Bounds on CHeH⁷⁺ (line with spacings R and 3R/2, R = 0.8 bohr) carried over from other molecules

Two electrons move in the continuum around fixed nuclei: C, H and He lie on a line in that order, with spacings R and 3R/2, where R = 0.8. In atomic units Ĥ = h₁ + h₂ + 1/r₁₂, with h = −∇²/2 − 6/r_C − 1/r_H − 2/r_He. Energies omit the nuclear repulsion, 6/0.8 + 2/1.2 + 12/2 ≈ 15.167. The point group is C∞v, of whose rotations about the z axis only multiples of 45° are used to sort the states. How well do certified results for other charges and sizes bound the energy E of its lowest singlet and triplet, with no new integral?

Bounds are rounded outwards (lower ones down, upper ones up), with L/κ and its weighted sum rounded down. Percentages come from the printed numbers.

Let another molecule have the certified lower bound L, and fit on some of these centres when enlarged κ times. Scaling gives κT − ΣZ/r + 1/r₁₂ ≥ L/κ with its charges Z, where T is the kinetic energy. From a library of solved molecules of comparable charge and size, a linear program picks some, with weights w that use no more repulsion than Ĥ has (Σw ≤ 1), and leave a share t = 1 − Σwκ ≥ 0 of T. If charges totalling z are missing once w is rounded down, they and tT are bounded like a hydrogenic atom, which costs z²/t for singlets and 5z²/(8t) for triplets. Then E is at least Σ wL/κ less that cost. Each row names a molecule, its charges and the centres that it is put on, and κ is the first two centres' distance here over that in the molecule (rounded up if irrational). The linear program is run with molecules of up to two and then three centres, and a run is left out if it closes under a tenth of the remaining gap to the direct upper bound below.

singlets of diatomics | L | κ | Z at C | Z at H | Z at He | L/κ | w
BeHe⁴⁺ (4, 2) on C, He | −14.991 | 2/3 = 2/3 | 4 | 0 | 2 | −22.487 | 1/7
BLi⁶⁺ (5, 3) on C, He | −24.434 | 2/2.5 = 0.8 | 5 | 0 | 3 | −30.543 | 15/28
OLi⁹⁺ (8, 3) on C, H | −69.275 | 0.8/0.6 = 4/3 | 8 | 3 | 0 | −51.957 | 1/7
FLi¹⁰⁺ (9, 3) on C, He | −80.335 | 2/1.25 = 1.6 | 9 | 0 | 3 | −50.210 | 1/28
FBe¹¹⁺ (9, 4) on C, H | −91.814 | 0.8/0.5 = 1.6 | 9 | 4 | 0 | −57.384 | 1/7
weighted sum |  | 1 | 6 | 1 | 2 | −36.9882 | 1

No charge is missing, so E ≥ −36.9882. From above, the library's best singlet trial function for this shape, that of BeH₂⁴⁺ (4, 1, 1) on C, H, He, with κ = 0.64, has T ≤ 13.611, 1/r₁₂ ≤ 2.184 and Σ1/r ≥ 7.357 at C, 1.632 at H and 0.644 at He, so E ≤ 13.611/0.64² + (2.184 − 6·7.357 − 1.632 − 2·0.644)/0.64 ≤ −36.891.

triplets of diatomics | L | κ | Z at C | Z at H | Z at He | L/κ | w
BHe⁵⁺ (5, 2) on C, He | −17.010 | 2/2.5 = 0.8 | 5 | 0 | 2 | −21.263 | 0.4
BLi⁶⁺ (5, 3) on C, He | −19.815 | 2/2.5 = 0.8 | 5 | 0 | 3 | −24.769 | 0.35
FLi¹⁰⁺ (9, 3) on C, He | −55.059 | 2/1.25 = 1.6 | 9 | 0 | 3 | −34.412 | 0.05
FB¹²⁺ (9, 5) on C, H | −77.693 | 0.8/0.5 = 1.6 | 9 | 5 | 0 | −48.559 | 0.2
weighted sum |  | 1 | 6 | 1 | 2 | −28.6068 | 1

No charge is missing, so E ≥ −28.6068.

triplets of up to three centres | L | κ | Z at C | Z at H | Z at He | L/κ | w
BHeH⁶⁺ (5, 1, 2) on C, H, He | −19.183 | 0.8/1 = 0.8 | 5 | 1 | 2 | −23.979 | 0.75
FLi¹⁰⁺ (9, 3) on C, H | −64.218 | 0.8/0.5 = 1.6 | 9 | 3 | 0 | −40.137 | 1/12
FLi¹⁰⁺ (9, 3) on C, He | −55.059 | 2/1.25 = 1.6 | 9 | 0 | 3 | −34.412 | 1/6
weighted sum |  | 1 | 6 | 1 | 2 | −27.0644 | 1

No charge is missing, so E ≥ −27.0644. From above, the library's best triplet trial function for this shape, that of BHeH⁶⁺ (5, 1, 2) on C, H, He, with κ = 0.8, has T ≤ 14.832, 1/r₁₂ ≤ 0.837 and Σ1/r ≥ 5.931 at C, 2.580 at H and 1.306 at He, so E ≤ 14.832/0.8² + (0.837 − 6·5.931 − 2.580 − 2·1.306)/0.8 ≤ −26.751.

Solving this system directly shows the losses. In brackets is each bound's distance from the direct upper bound, relative to the ionization energy (the ion's ground energy, from a separate trial function, less this level's upper bound: −20.258 + 36.926 = 16.668 for ¹Σ⁺, −20.258 + 26.841 = 6.583 for ³Σ⁺):

spin | direct enclosure | direct, without electron repulsion | carried lower bounds | carried upper bound
singlet | [−36.9266974, −36.9266800] | −40.524 (22%) | −36.9882 (0.37%) | −36.891 (0.21%)
triplet | [−26.842406, −26.841842] | −28.025 (18%) | −28.6068 (27%), −27.0644 (3.4%) | −26.751 (1.4%)

The carried bounds alone put the triplet at least 9.8266 above the singlet.